Casimir inequalities for a spin-½ Heisenberg strip with four sites and one octagon per cell

Each cell n ∈ ℤ has spins aₙ, bₙ, cₙ and dₙ of length ½ (ħ = 1), and

H = Σₙ [aₙ·bₙ + aₙ·dₙ + cₙ·bₙ₊₁ + bₙ·aₙ₊₁ + dₙ·cₙ₊₁].

Bound the ground-state energy per cell, e, in exact rationals by adding angular momenta.

Bounds and percentage ranges are rounded outwards (lower ends down, upper ends up), but a fraction's decimal after ≈ is rounded to the nearest. The gap and percentages come from the printed bounds.

Averaged over n, let x = ⟨aₙ·bₙ⟩, y = ⟨aₙ·dₙ + cₙ·bₙ₊₁⟩/2, z = ⟨bₙ·aₙ₊₁⟩ and u = ⟨dₙ·cₙ₊₁⟩, so that e = x + 2y + z + u. A block here is two groups of spins, with one coupling inside each and one between them. The pairs in a group of total length A add up to [A(A + 1) − Σs(s + 1)]/2, and groups of lengths A ≥ B have a scalar product in [−B(A + 1), AB]. A block's lowest level, averaged over its images under the lattice's symmetries, is a linear inequality on the means, and a linear program combines these.

Single bonds give x ≥ −3/4, y ≥ −3/4, z ≥ −3/4 and u ≥ −3/4, so e ≥ −3/4 − 3/2 − 3/4 − 3/4 = −15/4 = −3.75.

Blocks of three spins:
- a₁·(b₁ + d₁) ≥ −½×(1 + 1), so x + y ≥ −1 (the last optimum had −3/2).
- b₁·(a₁ + a₂) ≥ −½×(1 + 1), so x + z ≥ −1 (was −3/2).
- a₂·(b₁ + d₂) ≥ −½×(1 + 1), so y + z ≥ −1 (was −3/2).
- d₁·(a₁ + c₂) ≥ −½×(1 + 1), so y + u ≥ −1 (was −3/2).
Then e = (1/2)(x + y) + (1/2)(x + z) + (1/2)(y + z) + (y + u) ≥ −1/2 − 1/2 − 1/2 − 1 = −5/2 = −2.5. An optimal point is x = −1/2, y = −1/2, z = −1/2, u = −1/2.

Blocks of four spins:
- a₂·(b₁ + b₂ + d₂) ≥ −½×(3/2 + 1), so x + y + z ≥ −5/4 (was −3/2).
Then e = (x + y + z) + (y + u) ≥ −5/4 − 1 = −9/4 = −2.25. An optimal point is x = −1/4, y = −1/4, z = −3/4, u = −3/4. Such blocks of five or six gain nothing in x, y, z and u alone.

All two-group blocks of up to six among seven consecutive spins (ordered a₁, b₁, c₁, d₁, a₂, …), with 15 unknowns, stay at −9/4.

From above, take products of blocks in which two groups at full length are coupled to their least total spin. The projection theorem gives the moments, and a bond between blocks has their product. Periods of 1 and 2 cells were searched.
- Single spins, repeated every cell: point a₁, c₁ up and b₁, d₁ down. Then x = −1/4, y = −1/4, z = −1/4 and u = −1/4, so e ≤ −5/4 = −1.25.
- Pairs, repeated every cell: couple a₁ with b₁ to a singlet, so that ⟨a₁·b₁⟩ = −3/4; likewise d₁ with c₂. Then x = −3/4, y = 0, z = 0 and u = −3/4, so e ≤ −3/2 = −1.5.
- Up to five spins, repeated every two cells: couple a₁ + c₂ (spin 1) with d₁ to total spin ½, pointing up, so that, for example, ⟨a₁·d₁⟩ = −1/2, ⟨aᶻ₁⟩ = 1/3 and ⟨dᶻ₁⟩ = −1/6; likewise b₁ + b₂ with a₂, pointing down; couple d₂ with c₃ to a singlet, so that ⟨d₂·c₃⟩ = −3/4. Then x = (−1/9 − 1/2)/2 = −11/36, y = (−1/2 + 2×0 − 1/9)/4 = −11/72, z = (−1/2 − 1/9)/2 = −11/36 and u = (−1/2 − 3/4)/2 = −5/8, so e ≤ −37/24 ≈ −1.5417.

Numerically, weighted clusters of 13 spins certify e ≥ −2.078 (0.5 s for the best cluster tried), and a matrix-product state of bond dimension 32 certifies e ≤ −1.957 (1 s). The gap between the rational bounds −9/4 and −37/24 is 0.708, about 36% of |e| ≈ 1.957. By the numerical bounds, the rational lower bound's own error is 24 to 42% of that gap.

The matrix-product state has x = −0.368, y = −0.364, z = −0.344 and u = −0.517 (uncertified). Its excess over −9/4, which includes its own error, is the sum of each inequality's slack times its multiplier:

inequality | slack | multiplier | product
x + y + z ≥ −5/4 | 0.174 | 1 | 0.174
y + u ≥ −1 | 0.119 | 1 | 0.119

These products, from the rounded means, add up to 0.293.

With coupling J on the u bonds, e = x + 2y + z + Ju. The inequalities above give:

J | optimal x, y, z, u | e ≥
0 to 1 | −1/4, −3/4, −1/4, −1/4 | −2 − (1/4)J
1 to 4 | −1/4, −1/4, −3/4, −3/4 | −3/2 − (3/4)J